Exactly solvable pieces for the spin-1/2 Heisenberg model on a modulated hyperkagome lattice, J = (2/3, 1)

Spins 1/2 sit on an infinite hyperkagome lattice with a periodic pattern of couplings. Its 3D cell has six sites (A1 to A4, B1, B2), and A2(0,0,−1) is A2 shifted by (0,0,−1) cells. Each cell's twelve bonds form two symmetry classes:
class 1, J₁ = 2/3: A1–A2(0,0,−1), A1–A3, A2–A4, A3–A4(0,1,0) (making chains)
class 2, J₂ = 1: A1–B1, A1–B2(0,0,−1), A2–B1, A2–B2, A3–B1, A3–B2(1,1,0), A4–B1, A4–B2(1,0,0) (making a connected net)
H = Σ J Sᵢ·Sⱼ counts each bond once, with ħ = 1. Bound the ground-state energy per site, e.

Decimal bounds are rounded outwards (lower ones down, upper ones up). Gaps and percentages come from the printed numbers.

Let cₖ be the mean of ⟨S·S⟩ over class k. The classes have 2/3 and 4/3 bonds per site, so e = (4/9)c₁ + (4/3)c₂. An operator inequality on a small piece, averaged over its symmetry copies, constrains c₁ and c₂ in any state. Minimizing e under such constraints gives a lower bound. A piece's sites are numbered as listed, and a sum of spins shares its letter with its quantum number.

Single bonds allow −3/4 ≤ c₁, c₂ ≤ 1/4, so e ≥ −4/3, with the optimum c = (−3/4, −3/4).

Stars.
(a) On the four-arm star {B1, A1, A2, A3, A4}, K = S₂+S₃+S₄+S₅ and T = S₁+K give S₁·K = (1/2)T(T+1) − (1/2)K(K+1) − 3/8, with minimum −3/2 at (K, T) = (2, 3/2) (next −1 at (1, 1/2), then 0 at (0, 1/2)). Its four bonds of class 2 give 4c₂ ≥ −3/2, which the last optimum's −3 violates.
(b) The four-arm star {A1, A3, B1, A2(0,0,−1), B2(0,0,−1)} has the levels of (a). Its bonds 1–2, 1–4 (class 1) and 1–3, 1–5 (class 2) give 2c₁ + 2c₂ ≥ −3/2, which the last optimum's −3 violates.
By (a) and (b), e = (2/9)(4c₂) + (2/9)(2c₁ + 2c₂) ≥ −1/3 − 1/3 = −2/3, now at c = (−3/8, −3/8).

Simplices.
(c) On the triangle {A1, A3, B1}, T = S₁+S₂+S₃ gives S₁·S₂ + S₁·S₃ + S₂·S₃ = (1/2)T(T+1) − 9/8, with minimum −3/4 at T = 1/2 (next 3/4 at 3/2). Its bonds 1–2 (class 1) and 1–3, 2–3 (class 2) give c₁ + 2c₂ ≥ −3/4, which the last optimum's −9/8 violates.
By (a) and (c), e = (1/9)(4c₂) + (4/9)(c₁ + 2c₂) ≥ −1/6 − 1/3 = −1/2, now at c = (0, −3/8).

Pieces with weighted inner bonds.
(d) On the bow tie {B1, A1, A3, A2, A4}, K = S₂+S₃, L = S₄+S₅, M = K+L and T = S₁+M give 2S₁·M + S₄·S₅ + S₂·S₃ = T(T+1) − M(M+1) + (1/2)L(L+1) + (1/2)K(K+1) − 9/4, with minimum −5/2 at (K, L, M, T) = (0, 1, 1, 1/2) and (1, 1, 2, 3/2) (next −3/2 at (0, 0, 0, 1/2) and (1, 1, 1, 1/2)), up to swapping like groups of sites. Its bonds 2–3, 4–5 (class 1) and 1–2, 1–3, 1–4, 1–5 (class 2), counted with their weights, give 2c₁ + 8c₂ ≥ −5/2, which the last optimum's −3 violates.
By (c) and (d), e = (2/9)(c₁ + 2c₂) + (1/9)(2c₁ + 8c₂) ≥ −1/6 − 5/18 = −4/9, now at c = (−1/4, −1/4).

Trial states give upper bounds.
Point the spins in a plane, with A1 at 0°, A2 at 0°, A3 at 90°, A4 at 90°, B1 at 225°, B2 at 225°, and turn them by 0°, 90° and 90° per cell along the three axes. Then c₁ = (1/4)cos 90° and c₂ = (1/4)cos 135°, so e ≤ −0.2357.
Put B1 and B2 down and A1, A2, A3 and A4 up in every cell. Then 0 of 4 and 8 of 8 bonds are antiparallel, so c = (1/4, −1/4) and e ≤ −2/9 < −0.2222.
On each antiparallel bond, with i up and j down, now apply exp(−2iθ SˣᵢSʸⱼ), and write s = sin θ, u = cos θ. These gates commute, and a partner of spin S shortens a site's mean spin by u^(2S). Summing 2S over a site's partners gives m = 2 (A1, A2, A3, A4) and 4 (B1, B2). With g = uᵐ⁻¹, a gated bond's ⟨S·S⟩ is multiplied by gᵢgⱼ + s(gᵢ + gⱼ), and any other's by u^(2S) for each partner that its ends don't share:
  c₁ = (1/4)u²
  c₂ = −(1/4)u⁴ − (1/4)su − (1/4)su³
At s = 0.4, c ≈ (0.21, −0.34504) and e ≤ −0.3667.
Or isolate the bond {A1, A3} and the bonds {A2, B2} and {A4, B1}, repeated in every cell. Rotation-averaged ground states make all other bonds vanish. So e ≤ (−1/2 − 2 × 3/4)/6 = −1/3 < −0.3333.

Each row keeps the pieces above it, except in the last column. Gaps run from the exact fractions above to the −0.3667 of the gated state, relative to its magnitude.
pieces added | inequalities kept for these pieces (the strongest for each left side) | e ≥ | gap | e ≥ from these and single bonds
single bonds | 4 | −1.3334 | 264% | −1.3334
stars | 5 | −0.6667 | 82% | −0.6667
simplices | 1 | −0.5000 | 36% | −0.5556
pieces with weighted inner bonds | 11 | −0.4445 | 21% | −0.4445
The last column also rests on:
  2c₁ + 4c₂ ≥ −3/2, from weights 1 (1–2, 1–3, 1–4, 1–5, 2–3, 4–5) on the bow tie {A1, A3, B1, A2(0,0,−1), B2(0,0,−1)}
  for simplices, e = (2/9)(−c₁) + (2/3)(c₁ + 2c₂) ≥ −1/18 − 1/2 = −5/9
  for pieces with weighted inner bonds, e = (1/9)(2c₁ + 4c₂) + (1/9)(2c₁ + 8c₂) ≥ −1/6 − 5/18 = −4/9
Of the inequalities kept in all rows together, twelve aren't printed above, as no bound in the table needs them.

So −0.4445 ≤ e ≤ −0.3667. The gated state leaves slack 0.2699 in (c) and 0.1597 in (d). Multiplied by 2/9 and 1/9, that is 77% and 23% of the gap of 0.0778. With e ≤ −0.3667, single bonds and the lettered inequalities force c₁ ≥ −0.600; −0.375 ≤ c₂ ≤ −0.075.

Varying J₁ alone also uses:
  4c₁ + 3c₂ ≥ −9/4, from weights 2 (1–2, 1–3, 1–4) and 1 (3–4) on the tailed triangle {A1, A2(0,0,−1), A3, B1}
  4c₁ + 6c₂ ≥ −5/2, from weights 2 (1–2, 1–3, 1–4, 1–5) and 1 (2–3, 4–5) on the bow tie {A1, A3, B1, A2(0,0,−1), B2(0,0,−1)}
The bound is then a broken line:
J₁ | optimal c | e ≥
0 to 1/2 | (1/4, −3/8) | −1/2 + (1/6)J₁
1/2 to 4/3 | (−1/4, −1/4) | −1/3 − (1/6)J₁
4/3 to 2 | (−1/2, −1/12) | −1/9 − (1/3)J₁